Five particles on a line with contact forces, of masses 3, 3, 3, 3 and 1

In the 1D continuum (ħ = 1), five particles with masses 3, 3, 3, 3 and 1 have
H = p₁²/6 + p₂²/6 + p₃²/6 + p₄²/6 + p₅²/2 − 2δ(x₁₂) − 3δ(x₁₃) − 3δ(x₁₄) − δ(x₁₅) − 3δ(x₂₃) − 3δ(x₂₄) − δ(x₂₅) − δ(x₃₅) − δ(x₄₅).
E is the bottom of the spectrum at zero total momentum, with no exchange symmetry imposed. Here xᵢⱼ = xᵢ − xⱼ.

Final and intermediate bounds are rounded outwards (lower ones down, upper ones up). Percentage gaps come from the printed bounds.

1. Pairs. If the momentum k is conjugate to a separation x, the lowest level of ak² − gδ(x) is −g²/(4a). A sum of such terms is at least the sum of their minima, and repulsions can be dropped. If each particle splits its kinetic energy equally among its attractive pairs, they get a = 1/12, 7/72, 7/72, 1/6, 7/72, 7/72, 1/6, 13/72, 13/72, and E ≥ −(4/(1/12) + 4·9/(7/72) + 2/(1/6) + 2/(13/72))/4 = −10041/91 ≥ −110.35.

2. Local energy. The kinks of ψ = exp(−(3/4)(4|x₁₂| + 6|x₁₃| + 6|x₁₄| + |x₁₅| + 6|x₂₃| + 6|x₂₄| + |x₂₅| + |x₃₅| + |x₄₅|)) cancel every δ. With the particles in a given order, ψ decays along each gap at a rate that sums the coefficients across it. Let Q = Σ (change of rate at a particle)²/(its mass). With rates in units of 3/4, Hψ/ψ = −(9/32)Q. Up to symmetry, with relative multiplicities marked ×, the orders are
12345 (×2): rates 17, 26, 15, 4; Q = 17²/3 + 9²/3 + 11²/3 + 11²/3 + 4² = 220
12354 (×2): rates 17, 26, 15, 13; Q = 17²/3 + 9²/3 + 11²/3 + 2² + 13²/3 = 224
12534 (×2): rates 17, 26, 26, 13; Q = 17²/3 + 9²/3 + 13²/3 + 13²/3 = 236
13245 (×2): rates 17, 18, 15, 4; Q = 17²/3 + 1²/3 + 3²/3 + 11²/3 + 4² = 156
13254 (×2): rates 17, 18, 15, 13; Q = 17²/3 + 1²/3 + 3²/3 + 2² + 13²/3 = 160
13425 (×2): rates 17, 18, 19, 4; Q = 17²/3 + 1²/3 + 1²/3 + 15²/3 + 4² = 188
13452 (×2): rates 17, 18, 19, 17; Q = 17²/3 + 1²/3 + 1²/3 + 2² + 17²/3 = 592/3
13524 (×2): rates 17, 18, 18, 13; Q = 17²/3 + 1²/3 + 5²/3 + 13²/3 = 484/3
13542: rates 17, 18, 18, 17; Q = 17²/3 + 1²/3 + 1²/3 + 17²/3 = 580/3
15234 (×2): rates 17, 19, 26, 13; Q = 17²/3 + 2² + 7²/3 + 13²/3 + 13²/3 = 688/3
15324 (×2): rates 17, 19, 18, 13; Q = 17²/3 + 2² + 1²/3 + 5²/3 + 13²/3 = 496/3
31245 (×2): rates 13, 18, 15, 4; Q = 13²/3 + 5²/3 + 3²/3 + 11²/3 + 4² = 124
31254 (×2): rates 13, 18, 15, 13; Q = 13²/3 + 5²/3 + 3²/3 + 2² + 13²/3 = 128
31425 (×2): rates 13, 18, 19, 4; Q = 13²/3 + 5²/3 + 1²/3 + 15²/3 + 4² = 156
31524: rates 13, 18, 18, 13; Q = 13²/3 + 5²/3 + 5²/3 + 13²/3 = 388/3
34125 (×2): rates 13, 26, 19, 4; Q = 13²/3 + 13²/3 + 7²/3 + 15²/3 + 4² = 220
By Barta's inequality the worst order, 12534, gives E ≥ −(9/32)·236 = −531/8 ≥ −66.38.

3. The same ψ as a trial state. An order's weight is its relative multiplicity (1 unless marked) over the product of its rates:
Σ weights = 2/26520 + 2/86190 + 2/149396 + 2/18360 + 2/59670 + 2/23256 + 2/98838 + 2/71604 + 1/93636 + 2/109174 + 2/75582 + 2/14040 + 2/45630 + 2/17784 + 1/54756 + 2/25688 ≤ 0.00083895,
Σ weights·Q = 440/26520 + 448/86190 + 472/149396 + 312/18360 + 320/59670 + 376/23256 + (1184/3)/98838 + (968/3)/71604 + (580/3)/93636 + (1376/3)/109174 + (992/3)/75582 + 248/14040 + 256/45630 + 312/17784 + (388/3)/54756 + 440/25688 ≥ 0.14292,
so E ≤ −(9/32)·0.14292/0.00083895 ≤ −47.91.

Result: −66.38 ≤ E ≤ −47.91. Relative to the trial state's total binding, 47.91, the gaps are 130% (equal shares) and 38.6% (local energy). Orders equivalent to 12534 hold 1.6% of ψ², and those equivalent to 31245, with the largest weight, hold 17.0%.

The same argument bounds each pair of fragments. Their largest Q add up to one of these values, each shown for one split:
2345 and 1: 13²/3 + 1² + 7²/3 + 7²/3 = 90
1245 and 3: 11²/3 + 3²/3 + 1² + 13²/3 = 302/3
1234 and 5: 16²/3 + 8²/3 + 12²/3 + 12²/3 = 608/3
345 and 12: 1²/3 + 1²/3 + 2² + 4²/3 + 4²/3 = 46/3
245 and 13: 7²/3 + 7²/3 + 6²/3 + 6²/3 = 170/3
234 and 15: 12²/3 + 6²/3 + 6²/3 + 1²/3 + 1² = 220/3
125 and 34: 5²/3 + 5²/3 = 50/3
124 and 35: 10²/3 + 2²/3 + 12²/3 + 1²/3 + 1² = 84
So the break-up threshold is at least −(9/32)·(608/3) = −57, which is too low for −47.91 to prove binding.

Second case. Five particles with masses 3, 3, 3, 3 and 1 have
H = p₁²/6 + p₂²/6 + p₃²/6 + p₄²/6 + p₅²/2 − 2δ(x₁₂) − δ(x₁₃) − δ(x₁₄) − δ(x₁₅) − δ(x₂₃) − δ(x₂₄) − δ(x₂₅) − δ(x₃₄).

1. Pairs. If each particle splits its kinetic energy equally among its attractive pairs, they get a = 1/12, 7/72, 7/72, 7/24, 7/72, 7/72, 7/24, 1/9, and E ≥ −(4/(1/12) + 4/(7/72) + 2/(7/24) + 1/(1/9))/4 = −26.25.

2. Local energy. The kinks of ψ = exp(−(3/4)(4|x₁₂| + 2|x₁₃| + 2|x₁₄| + |x₁₅| + 2|x₂₃| + 2|x₂₄| + |x₂₅| + 2|x₃₄|)) cancel every δ. With rates in units of 3/4, Hψ/ψ = −(9/32)Q. Up to symmetry, with relative multiplicities marked ×, the orders are
12345 (×2): rates 9, 10, 8, 2; Q = 9²/3 + 1²/3 + 2²/3 + 6²/3 + 2² = 134/3
12354 (×2): rates 9, 10, 8, 6; Q = 9²/3 + 1²/3 + 2²/3 + 2² + 6²/3 = 134/3
12534 (×2): rates 9, 10, 8, 6; Q = 9²/3 + 1²/3 + 2² + 2²/3 + 6²/3 = 134/3
13245 (×2): rates 9, 11, 8, 2; Q = 9²/3 + 2²/3 + 3²/3 + 6²/3 + 2² = 142/3
13254 (×2): rates 9, 11, 8, 6; Q = 9²/3 + 2²/3 + 3²/3 + 2² + 6²/3 = 142/3
13425 (×2): rates 9, 11, 9, 2; Q = 9²/3 + 2²/3 + 2²/3 + 7²/3 + 2² = 50
13452 (×2): rates 9, 11, 9, 9; Q = 9²/3 + 2²/3 + 2²/3 + 9²/3 = 170/3
13524 (×2): rates 9, 11, 11, 6; Q = 9²/3 + 2²/3 + 5²/3 + 6²/3 = 146/3
13542: rates 9, 11, 11, 9; Q = 9²/3 + 2²/3 + 2²/3 + 9²/3 = 170/3
15234 (×2): rates 9, 9, 8, 6; Q = 9²/3 + 1²/3 + 2²/3 + 6²/3 = 122/3
15324 (×2): rates 9, 9, 11, 6; Q = 9²/3 + 2²/3 + 5²/3 + 6²/3 = 146/3
31245 (×2): rates 6, 11, 8, 2; Q = 6²/3 + 5²/3 + 3²/3 + 6²/3 + 2² = 118/3
31254 (×2): rates 6, 11, 8, 6; Q = 6²/3 + 5²/3 + 3²/3 + 2² + 6²/3 = 118/3
31425 (×2): rates 6, 11, 9, 2; Q = 6²/3 + 5²/3 + 2²/3 + 7²/3 + 2² = 42
31524: rates 6, 11, 11, 6; Q = 6²/3 + 5²/3 + 5²/3 + 6²/3 = 122/3
34125 (×2): rates 6, 8, 9, 2; Q = 6²/3 + 2²/3 + 1²/3 + 7²/3 + 2² = 34
By Barta's inequality a worst order, 13452, gives E ≥ −(9/32)·(170/3) = −255/16 ≥ −15.94.

3. The same ψ as a trial state.
Σ weights = 2/1440 + 2/4320 + 2/4320 + 2/1584 + 2/4752 + 2/1782 + 2/8019 + 2/6534 + 1/9801 + 2/3888 + 2/5346 + 2/1056 + 2/3168 + 2/1188 + 1/4356 + 2/864 ≤ 0.013420,
Σ weights·Q = (268/3)/1440 + (268/3)/4320 + (268/3)/4320 + (284/3)/1584 + (284/3)/4752 + 100/1782 + (340/3)/8019 + (292/3)/6534 + (170/3)/9801 + (244/3)/3888 + (292/3)/5346 + (236/3)/1056 + (236/3)/3168 + 84/1188 + (122/3)/4356 + 68/864 ≥ 0.57120,
so E ≤ −(9/32)·0.57120/0.013420 ≤ −11.97.

Result: −15.94 ≤ E ≤ −11.97. Relative to the trial state's total binding, 11.97, the gaps are 119% (equal shares) and 33.2% (local energy). Orders equivalent to 13452 hold 1.9% of ψ², and those equivalent to 34125, with the largest weight, hold 17.2%.

The same argument bounds each pair of fragments. Their largest Q add up to one of these values, each shown for one split:
2345 and 1: 5²/3 + 4²/3 + 1² = 44/3
1245 and 3: 7²/3 + 7²/3 = 98/3
1234 and 5: 8²/3 + 2²/3 + 2²/3 + 8²/3 = 136/3
345 and 12: 2²/3 + 2²/3 + 4²/3 + 4²/3 = 40/3
245 and 13: 3²/3 + 2²/3 + 1² + 2²/3 + 2²/3 = 8
234 and 15: 4²/3 + 4²/3 + 1²/3 + 1² = 12
125 and 34: 5²/3 + 5²/3 + 2²/3 + 2²/3 = 58/3
124 and 35: 6²/3 + 6²/3 = 24
So the break-up threshold is at least −(9/32)·(136/3) = −12.75, which is too low for −11.97 to prove binding.

Third case. Five particles with masses 3, 3, 3, 3 and 1 have
H = p₁²/6 + p₂²/6 + p₃²/6 + p₄²/6 + p₅²/2 − δ(x₁₂) − 2δ(x₁₃) − 2δ(x₁₄) − 2δ(x₂₃) − 2δ(x₂₄) − δ(x₃₄) − 4δ(x₃₅) − 4δ(x₄₅).

1. Pairs. If each particle splits its kinetic energy equally among its attractive pairs, they get a = 1/9, 7/72, 7/72, 7/72, 7/72, 1/12, 7/24, 7/24, and E ≥ −(1/(1/9) + 4·4/(7/72) + 1/(1/12) + 2·16/(7/24))/4 = −2067/28 ≥ −73.83.

2. Local energy. The kinks of ψ = exp(−(3/2)(|x₁₂| + 2|x₁₃| + 2|x₁₄| + 2|x₂₃| + 2|x₂₄| + |x₃₄| + 2|x₃₅| + 2|x₄₅|)) cancel every δ. With rates in units of 3/2, Hψ/ψ = −(9/8)Q. Up to symmetry, with relative multiplicities marked ×, the orders are
12345 (×2): rates 5, 8, 7, 4; Q = 5²/3 + 3²/3 + 1²/3 + 3²/3 + 4² = 92/3
12354 (×2): rates 5, 8, 7, 7; Q = 5²/3 + 3²/3 + 1²/3 + 7²/3 = 28
12534 (×2): rates 5, 8, 12, 7; Q = 5²/3 + 3²/3 + 4² + 5²/3 + 7²/3 = 52
13245 (×2): rates 5, 8, 7, 4; Q = 5²/3 + 3²/3 + 1²/3 + 3²/3 + 4² = 92/3
13254 (×2): rates 5, 8, 7, 7; Q = 5²/3 + 3²/3 + 1²/3 + 7²/3 = 28
13425 (×2): rates 5, 8, 9, 4; Q = 5²/3 + 3²/3 + 1²/3 + 5²/3 + 4² = 36
13452 (×2): rates 5, 8, 9, 5; Q = 5²/3 + 3²/3 + 1²/3 + 4² + 5²/3 = 36
13524 (×2): rates 5, 8, 8, 7; Q = 5²/3 + 3²/3 + 1²/3 + 7²/3 = 28
13542: rates 5, 8, 8, 5; Q = 5²/3 + 3²/3 + 3²/3 + 5²/3 = 68/3
15234 (×2): rates 5, 9, 12, 7; Q = 5²/3 + 4² + 3²/3 + 5²/3 + 7²/3 = 52
15324 (×2): rates 5, 9, 8, 7; Q = 5²/3 + 4² + 1²/3 + 1²/3 + 7²/3 = 124/3
31245 (×2): rates 7, 8, 7, 4; Q = 7²/3 + 1²/3 + 1²/3 + 3²/3 + 4² = 36
31254 (×2): rates 7, 8, 7, 7; Q = 7²/3 + 1²/3 + 1²/3 + 7²/3 = 100/3
31425 (×2): rates 7, 8, 9, 4; Q = 7²/3 + 1²/3 + 1²/3 + 5²/3 + 4² = 124/3
31524: rates 7, 8, 8, 7; Q = 7²/3 + 1²/3 + 1²/3 + 7²/3 = 100/3
34125 (×2): rates 7, 12, 9, 4; Q = 7²/3 + 5²/3 + 3²/3 + 5²/3 + 4² = 52
By Barta's inequality a worst order, 12534, gives E ≥ −(9/8)·52 = −58.5.

3. The same ψ as a trial state.
Σ weights = 2/1120 + 2/1960 + 2/3360 + 2/1120 + 2/1960 + 2/1440 + 2/1800 + 2/2240 + 1/1600 + 2/3780 + 2/2520 + 2/1568 + 2/2744 + 2/2016 + 1/3136 + 2/3024 = 213/13720 ≤ 0.015525,
Σ weights·Q = (184/3)/1120 + 56/1960 + 104/3360 + (184/3)/1120 + 56/1960 + 72/1440 + 72/1800 + 56/2240 + (68/3)/1600 + 104/3780 + (248/3)/2520 + 72/1568 + (200/3)/2744 + (248/3)/2016 + (100/3)/3136 + 104/3024 ≥ 0.54334,
so E ≤ −(9/8)·0.54334/0.015525 = −27167/690 ≤ −39.37.

Result: −58.5 ≤ E ≤ −39.37. Relative to the trial state's total binding, 39.37, the gaps are 87.5% (equal shares) and 48.6% (local energy). Orders equivalent to 12534 hold 3.8% of ψ², and those equivalent to 12345, with the joint largest weight, hold 11.5%.

The same argument bounds each pair of fragments. Their largest Q add up to one of these values, each shown for one split:
2345 and 1: 4²/3 + 4² + 3²/3 + 5²/3 = 98/3
1245 and 3: 3²/3 + 1²/3 + 2² + 6²/3 = 58/3
1234 and 5: 5²/3 + 3²/3 + 3²/3 + 5²/3 = 68/3
345 and 12: 3²/3 + 1²/3 + 4² + 1²/3 + 1²/3 = 20
245 and 13: 2²/3 + 2² + 4²/3 + 2²/3 + 2²/3 = 40/3
234 and 15: 4²/3 + 1²/3 + 3²/3 = 26/3
125 and 34: 1²/3 + 1²/3 + 1²/3 + 1²/3 = 4/3
124 and 35: 3²/3 + 1²/3 + 4²/3 + 2²/3 + 2² = 14
So the break-up threshold is at least −(9/8)·(98/3) = −36.75, and the cluster is bound by at least 2.62.